A wire network of seven cells at flux 3/10 per square

1 1 1 2
1 1 3 4
1 5 6 7

Equal digits mark the unit squares of one cell, and thin wires follow the cells' outlines. With f = 3/10 flux quanta per square, bound the lowest eigenvalue λ of (−i d/ds − a)², where a is the vector potential along a wire and junctions are Kirchhoff. In a superconductor, λ sets the Little–Parks shift of Tc.

Bounds are rounded outwards (lower ones down, upper ones up). Percentages come from the printed bounds.

From the picture's lower left corner, the junctions are at A(3, 3), B(3, 2), C(4, 2), D(2, 1), E(3, 1), F(4, 1), G(1, 0), H(2, 0), I(3, 0). A ring of length P whose flux is δ from an integer costs at least (2πδ/P)². Share out each wire's kinetic energy among rings:

cells enclosed | wires | P | flux | level | share | share×level ≥
7 | EF EI FI | 4 | 3/10 | 9π²/400 | 1/4 | 0.0555
1, 2, 3 | AC AG BC BE DE DG | 14 | 12/5 | 4π²/1225 | 1/2 | 0.0161
1, 3, 5 | AB AG BE DE DH GH | 12 | 12/5 | π²/225 | 1/2 | 0.0219
2, 3, 4, 6, 7 | AB AC BD CF DH FI HI | 10 | 3/2 | π²/100 | 1/4 | 0.0246
3, 4, 5, 6, 7 | BC BD CF DG FI GH HI | 10 | 3/2 | π²/100 | 1/4 | 0.0246

No wire's shares may exceed 1 in all, and each wire collects share×level from every ring through it. The phase θ is for later.

wire | cells beside it | ℓ | θ = 2πf∫x dy | share used | cost per probability
AB | 1, 2 | 1 | −9π/5 | 3/4 | 0.0219 + 0.0246 = 0.0465
AC | 2 | 2 | −12π/5 | 3/4 | 0.0161 + 0.0246 = 0.0407
AG | 1 | 7 | 0 | 1 | 0.0161 + 0.0219 = 0.0380
BC | 2, 4 | 1 | 0 | 3/4 | 0.0161 + 0.0246 = 0.0407
BD | 1, 3 | 2 | −6π/5 | 1/2 | 0.0246 + 0.0246 = 0.0492
BE | 3, 4 | 1 | −9π/5 | 1 | 0.0161 + 0.0219 = 0.0380
CF | 4 | 1 | −12π/5 | 1/2 | 0.0246 + 0.0246 = 0.0492
DE | 3, 6 | 1 | 0 | 1 | 0.0161 + 0.0219 = 0.0380
DG | 1, 5 | 2 | −3π/5 | 3/4 | 0.0161 + 0.0246 = 0.0407
DH | 5, 6 | 1 | −6π/5 | 3/4 | 0.0219 + 0.0246 = 0.0465
EF | 4, 7 | 1 | 0 | 1/4 | 0.0555
EI | 6, 7 | 1 | −9π/5 | 1/4 | 0.0555
FI | 7 | 2 | −12π/5 | 3/4 | 0.0555 + 0.0246 + 0.0246 = 0.1047
GH | 5 | 1 | 0 | 3/4 | 0.0219 + 0.0246 = 0.0465
HI | 6 | 1 | 0 | 1/2 | 0.0246 + 0.0246 = 0.0492

The cheapest wire bounds the whole, so λ ≥ 0.0380, set by AG, BE and DE. From above, London's trial state has constant modulus. If its phase winds (2, 0, 0, 0, 0, 1, 0) times around the cells, its loop currents 2πj obey Kirchhoff's equations, with lengths as resistances and winding − flux as the source:

12j₁ − j₂ − 2j₃ − 2j₅ = 2 − 9/5
−j₁ + 4j₂ − j₄ = −3/10
−2j₁ + 4j₃ − j₄ − j₆ = −3/10
−j₂ − j₃ + 4j₄ − j₇ = −3/10
−2j₁ + 4j₅ − j₆ = −3/10
−j₃ − j₅ + 4j₆ − j₇ = 1 − 3/10
−j₄ − j₆ + 4j₇ = −3/10

Thus j ≈ (−0.0172, −0.1161, −0.0909, −0.1473, −0.0540, 0.1182, −0.0823), and Σj×(right side) ≈ 0.2265. Times 4π², over the total length 25, this gives λ ≤ 0.3577. The windings (2, 0, 0, 1, 0, 0, 0) give the next-lowest value, 0.3621.

Solving on each wire gives an exact count. The levels below k² number Σ⌊kℓ/π⌋ plus the negative pivots of the Hermitian matrix with diagonal Σ cot kℓ and off-diagonals −Σexp(iθ)/sin kℓ.

Here every kℓ is below π, so only the pivots count.

k | pivots, A to I | count
0.3351 | 3.15, 6.95, 4.93, 7.80, 8.74, 4.46, 1.37, 0.687, 0.082 | 0
0.3352 | 3.15, 6.94, 4.92, 7.80, 8.74, 4.45, 1.37, 0.655, −0.150 | 1

The count gives 0.112292 ≤ λ ≤ 0.112360. The rings reach 34% of that upper bound, and London's exceeds it by 218%.

The three methods at this and other fields:

flux f | rings' bound, best shares | λ | London's bound | windings
1/16 | 0.0277 | 0.0494 to 0.0495 | 0.0591 | (1, 0, 0, 0, 0, 0, 0)
1/8 | 0.0350 | 0.0638 to 0.0639 | 0.0800 | (1, 0, 0, 0, 0, 0, 0)
3/16 | 0.0592 | 0.103 to 0.104 | 0.212 | (2, 0, 0, 0, 0, 0, 0)
1/4 | 0.0649 | 0.109 to 0.110 | 0.320 | (2, 0, 0, 0, 0, 0, 0)
3/10 | 0.0408 | 0.112292 to 0.112360 | 0.358 | (2, 0, 0, 0, 0, 1, 0)
3/8 | 0.0488 | 0.120 to 0.121 | 0.401 | (2, 0, 0, 1, 0, 1, 0)
1/2 | 0.0667 | 0.121 to 0.122 | 0.449 | (4, 0, 0, 1, 0, 1, 0)